Choosing moments to bound the energy of an acyclic C₇H₉ non-Kekulé triradical in the Hubbard model

The molecule is C₇H₉, with the SMILES [CH2]C(=C)C=C([CH2])[CH2]. Its seven carbons, numbered in that order, have one π orbital each, and the six bonds are 1–2–3, 4–5–6, 2–4 and 5–7. The Hamiltonian is H = −t Σ hᵢⱼ + U Σ nᵢ↑nᵢ↓, where hᵢⱼ = Σσ (c†ᵢσ cⱼσ + h.c.) hops along a bond. Here t = 1 and U = 2, so energies are in units of t.

E₀ is the lowest energy of this finite lattice model with seven π electrons. Which of 10 families of constraints raise a lower bound on it most cheaply?

Bounds are rounded outwards (lower ones down, upper ones up). Unless stated otherwise, gaps and percentages come from the printed numbers.

The Hückel levels are ±2, ±1.414 and 0 (three times), so seven free electrons leave an open shell, with three in the three orbitals at 0, at a total of −6.83. With the interaction, the best determinant found, with Sᶻ = 3/2, gives E₀ ≤ −4.4159, and a Lanczos vector of spin 3/2 over 1225 determinants gives E₀ ≤ −4.6350. Their difference, 0.2191, serves as the correlation energy.

A ground state chosen with total Sᶻ = ½ makes the matrix ⟨A†B⟩ positive semidefinite for A, B in any list of operators, and has ⟨A†(Σnᵢ − 7)⟩ = ⟨A†(Sᶻ − ½)⟩ = 0, so the least ⟨H⟩ under these conditions is a lower bound. The first list has 1, cᵢσ, nᵢ, nᵢ↑nᵢ↓, cᵢ↑cᵢ↓, the spins Sᵢ and their adjoints. Averaging over particle–hole conjugation and the eight permutations of the atoms that preserve H leaves 59 unknown moments, and the bound is −6.8285, which up to rounding is no better than dropping the interaction. No state has the optimal moments found. They make atom 2 empty, single and double with probabilities p₀ = 0.000, p₁ = 1.000 and p₂ = 0.000, for which Cauchy–Schwarz limits √(⟨h₁₂⟩² + ⟨h₂₃⟩² + ⟨h₂₄⟩²) to √(8p₁)(√p₀ + √p₂) = 0.00, yet they have √(1.207² + 1.207² + 1.000²) = 1.98.

At atom 2 the equations of motion are
  [c₂↑, H] = −c₁↑ − c₃↑ − c₄↑ + 2n₂↓c₂↑,
  [n₂↓c₂↑, H] = 2n₂↓c₂↑ − (n₂↓c₁↑ − S⁻₂c₁↓ + c†₁↓c₂↑c₂↓) − (n₂↓c₃↑ − S⁻₂c₃↓ + c†₃↓c₂↑c₂↓) − (n₂↓c₄↑ − S⁻₂c₄↓ + c†₄↓c₂↑c₂↓).
They suggest some of these 10 candidates, each taken together with adjoints, spin-rotated images and i ↔ j:
- Hubbard operators: nᵢ↓cᵢ↑ on the 7 atoms
- bond hops: c†ᵢσ cⱼσ′ on the 6 bonds
- bond pairs: cᵢσ cⱼσ′ on the 6 bonds
- spin-dressed electrons: Sᶻᵢcⱼ↑ + S⁻ᵢcⱼ↓ on the 6 bonds
- charge-dressed electrons: nᵢcⱼ↑ on the 6 bonds
- spin-3/2 operators: S⁺ᵢcⱼ↓ on the 6 bonds
- spin twists: Sᵢ×Sⱼ on the 6 bonds
- distant spin dressings: Sᶻᵢcₖ↑ + S⁻ᵢcₖ↓ on the 7 pairs i, k two bonds apart
- distant hops: c†ᵢσ cₖσ′ on the 7 pairs i, k two bonds apart
- three-site density matrices: ρ ⪰ 0 on the 7 connected triples

Each round tries every candidate left. The table gives the share of the remaining gap that it closes, and in brackets the moments that it adds. Of those that close at least 2% and a third of the round's largest share, the best per added moment is kept. A row ends when its family is kept. We stop after six rounds. Figures for sets whose bounds aren't printed use unrounded values.

candidate | round 1 | round 2 | round 3 | round 4 | round 5 | round 6
Hubbard operators | 79% (18)
bond hops | 77% (56) | 22% (52) | 22% (41) | 1% (33) | 19% (20) | 4% (20)
bond pairs | 48% (26) | 0% (22) | 0% (19) | 0% (19) | 24% (9)
spin-dressed electrons | 0% (40) | 75% (48)
charge-dressed electrons | 57% (36) | 13% (44) | 18% (57) | 12% (75) | 24% (49) | 13% (49)
spin-3/2 operators | 0% (57) | 0.3% (65) | 31% (60) | 4% (67) | 3% (53) | 3% (53)
spin twists | 0% (20) | 0% (20) | 7% (17) | 0% (13) | 0% (7) | 0% (7)
distant spin dressings | 0% (40) | 57% (48) | 59% (76)
distant hops | 1% (65) | 0% (61) | 33% (53) | 0% (47) | 0% (41) | 0% (38)
three-site density matrices | 65% (205) | 43% (192) | 63% (163) | 27% (151)

round | added | moments | largest block | seconds for the kept set | E₀ ≥ | gap/correlation energy
1 | Hubbard operators | 77 | 6 | 0.06 | −5.0912 | 208%
2 | spin-dressed electrons | 125 | 10 | 0.2 | −4.7502 | 53%
3 | distant spin dressings | 201 | 14 | 0.2 | −4.6822 | 22%
4 | three-site density matrices | 352 | 14 | 0.6 | −4.6694 | 16%
5 | bond pairs | 361 | 14 | 0.6 | −4.6610 | 12%
6 | charge-dressed electrons | 410 | 18 | 0.8 | −4.6577 | 10%

The spin-dressed electrons work together with the Hubbard operators: they raise the bound by under 0.001 in round 1, but by 0.3410 in round 2. Once the Hubbard operators are in, the gain from bond hops falls from 1.678 to 0.101. Leaving one family out of the final set multiplies its gap by 1.31 (Hubbard operators), 4.4 (spin-dressed electrons), 1.14 (distant spin dressings), 1.84 (three-site density matrices), 1.15 (bond pairs) and 1.15 (charge-dressed electrons).

Here are some uncertified moments of the optima found, beside the symmetry-averaged trial state's. Spin correlations are left out where the energy needn't fix them yet.

moment | round 1 | round 2 | round 6 | trial state
⟨n₁↑n₁↓⟩ | 0.067 | 0.086 | 0.093 | 0.095
⟨n₂↑n₂↓⟩ | 0.182 | 0.179 | 0.186 | 0.188
⟨n₄↑n₄↓⟩ | 0.097 | 0.127 | 0.135 | 0.136
⟨h₁₂⟩ | 1.151 | 1.109 | 1.113 | 1.123
⟨h₂₄⟩ | 0.973 | 0.987 | 0.984 | 0.964
⟨S₁·S₂⟩ | – | −0.248 | −0.230 | −0.233
⟨S₂·S₄⟩ | – | −0.186 | −0.174 | −0.164

With the multipliers checked in interval arithmetic, the families kept give −4.6577 ≤ E₀ ≤ −4.6350. For other values of U, here is the bracket with the first list and Hubbard operators, and the share of it that one more family closes.

U | 1 | 4 | 8 | 16
E₀ ≤ | −5.629 | −3.225 | −1.863 | −0.973
E₀ ≥ | −5.890 | −3.877 | −2.492 | −1.393
bond hops | 16% | 26% | 23% | 17%
bond pairs | 0% | 0% | 0% | 4%
spin-dressed electrons | 81% | 70% | 71% | 75%
charge-dressed electrons | 10% | 18% | 18% | 15%
spin-3/2 operators | 1% | 0.1% | 0.1% | 0.1%
spin twists | 0% | 0% | 0% | 0%
distant spin dressings | 70% | 38% | 20% | 9%
distant hops | 0% | 0% | 0% | 0%
three-site density matrices | 46% | 42% | 43% | 47%